The scattering parameter of the finite-range potential r²(1 − r⁴) in the d wave, bounded by its Born series

In the continuum in three dimensions, H = −∇² + g v(r) (ħ = 1, mass ½), with v(r) = r²(1 − r⁴) for r < 1 and v = 0 beyond. At zero energy and ℓ = 2 the radial function R approaches r² − a/r³. How tightly do N Born terms confine a at g = −40 and g = 400, and what changes with ℓ = 3?

Bounds are rounded outwards (lower ones down, upper ones up), as is the limit on the eigenvalues x, but coefficients in formulas go to the nearest. Percentages, except shares of μ, come from the printed numbers.

Expand R/r² = Σ(−g)ⁿfₙ from the free solution f₀ = 1. Later orders are bounded and solve −fₙ₊₁″ − 6fₙ₊₁′/r = v fₙ with fₙ₊₁′(1) = −5fₙ₊₁(1). Then a = m₀g − m₁g² + m₂g³ − …, with mₙ = fₙ₊₁(1).

v f₀ = r² − r⁶
f₁ = 1/40 − r⁴/36 + r⁸/104
m₀ = 4/585 ≈ 0.006837607
v f₁ = r²/40 − 19r⁶/360 + 35r¹⁰/936 − r¹⁴/104
f₂ = 487/1123200 − r⁴/1440 + 19r⁸/37440 − 35r¹²/190944 + r¹⁶/34944
m₁ = 32/348075 ≈ 0.00009193421
m₂ = 3392/2530753875, m₃ ≈ 1.986897×10⁻⁸, m₄ ≈ 2.957102×10⁻¹⁰, m₅ ≈ 4.405444×10⁻¹², m₆ ≈ 6.564838×10⁻¹⁴

These are moments of a positive measure μ on the eigenvalues x of the Birman–Schwinger kernel K = √v (−∇²)⁻¹ √v, and a = ∫ g dμ/(1 + gx). Here Tr K = 1/40 = 0.025 and Tr K² = 17/70200 ≈ 0.00024217, which exceeds each x², so 0 < x < 1/64. For g > −64, Jensen's inequality for dμ shows that (4g/585)/(1 + 8g/595) is below a for repulsion and above it for attraction. For x dμ it gives a ≤ 4g/585 − (32g²/348075)/(1 + 742g/50895). For (1 − 64x)dμ, whose mean is (m₁ − 64m₂)/(m₀ − 64m₁) = 27256/4224285, it gives a ≥ 0.00162474g/(1 + 27256g/4224285) + 0.00521287g/(1 + g/64). With m₀m₂ − m₁² ≈ 7.1263×10⁻¹⁰, m₀m₃ − m₁m₂ ≈ 1.2636×10⁻¹¹ and m₁m₃ − m₂² ≈ 3.0201×10⁻¹⁴, the two-point Gauss rule sharpens the first formula to (4g/585 + 0.0000293039g²)/(1 + 0.0177311g + 0.0000423803g²). Decimals are shown rounded, while these formulas, the Born sums and the bounds use unrounded ones. The tables use such rules for N moments, fixing nodes at the ends of the range as needed (Radau, Lobatto), and gaps are relative to a as found by direct integration.

At g = −40 the sector has no bound state, since 40 < 64:
N | Born sum | lower | upper | gap
1 | −0.2735 | −0.730 | −0.273 | 72%
2 | −0.4206 | −0.666 | −0.591 | 12%
3 | −0.5064 | −0.644 | −0.6263 | 2.8%
4 | −0.5572 | −0.6362 | −0.63201 | 0.66%
5 | −0.5875 | −0.63246 | −0.632189 | 0.043%
6 | −0.6056 | −0.632215 | −0.63219955 | 0.0024%
Direct integration (uncertified) gives −0.63219975, so the four-term sum misses by 12% and the Gauss rule by 0.030%.

At g = 400 the series diverges, its radius being below m₀/m₁ ≈ 74.38:
N | Born sum | lower | upper | gap
1 | 2.735 | 0.377 | 2.74 | 468%
2 | −11.97 | 0.428 | 0.707 | 55%
3 | 73.81 | 0.469 | 0.582 | 22%
4 | −434.8 | 0.4991 | 0.551 | 10%
5 | 2593 | 0.5005 | 0.5081 | 1.5%
6 | −15450 | 0.50515 | 0.5075 | 0.46%
7 | 92110 | 0.50520 | 0.505449 | 0.049%
Direct integration (uncertified) gives 0.505394, so the upper bound has 88% of the slack at N = 4. The hard sphere's a ≤ 1 beats the upper bound up to N = 1.

With ℓ = 3, R approaches r³ − a/r⁴, R/r³ = Σ(−g)ⁿfₙ, f₀ = 1 and −fₙ₊₁″ − 8fₙ₊₁′/r = v fₙ with fₙ₊₁′(1) = −7fₙ₊₁(1):
v f₀ = r² − r⁶
f₁ = 1/56 − r⁴/44 + r⁸/120
m₀ = 4/1155 ≈ 0.003463203
v f₁ = r²/56 − 25r⁶/616 + 41r¹⁰/1320 − r¹⁴/120
f₂ = 647/3104640 − r⁴/2464 + 5r⁸/14784 − 41r¹²/300960 + r¹⁶/44160
m₁ = 32/1177715 ≈ 0.00002717126
m₂ ≈ 2.403456×10⁻⁷, m₃ ≈ 2.190514×10⁻⁹
Now Tr K = 1/56 ≈ 0.017857 and Tr K² = 19/194040 ≈ 0.000097918, so 0 < x < 1/101. For g > −101, 0.00121214g/(1 + 0.00402883g) + 0.00225106g/(1 + g/101) ≤ a ≤ 4g/1155 − (32g²/1177715)/(1 + 25654g/2900205). At g = −40 that is −0.20689 ≤ a ≤ −0.20580, around the integrated −0.206259, a gap of 0.53% instead of 2.8%. The Gauss rule (4g/1155 + 0.0000116870g²)/(1 + 66016g/5883605 + 0.0000186316g²) gives a ≤ −0.206246. Numerically, the largest x is 1/108.3 instead of 1/67.10, and its share of μ 80% instead of 88%.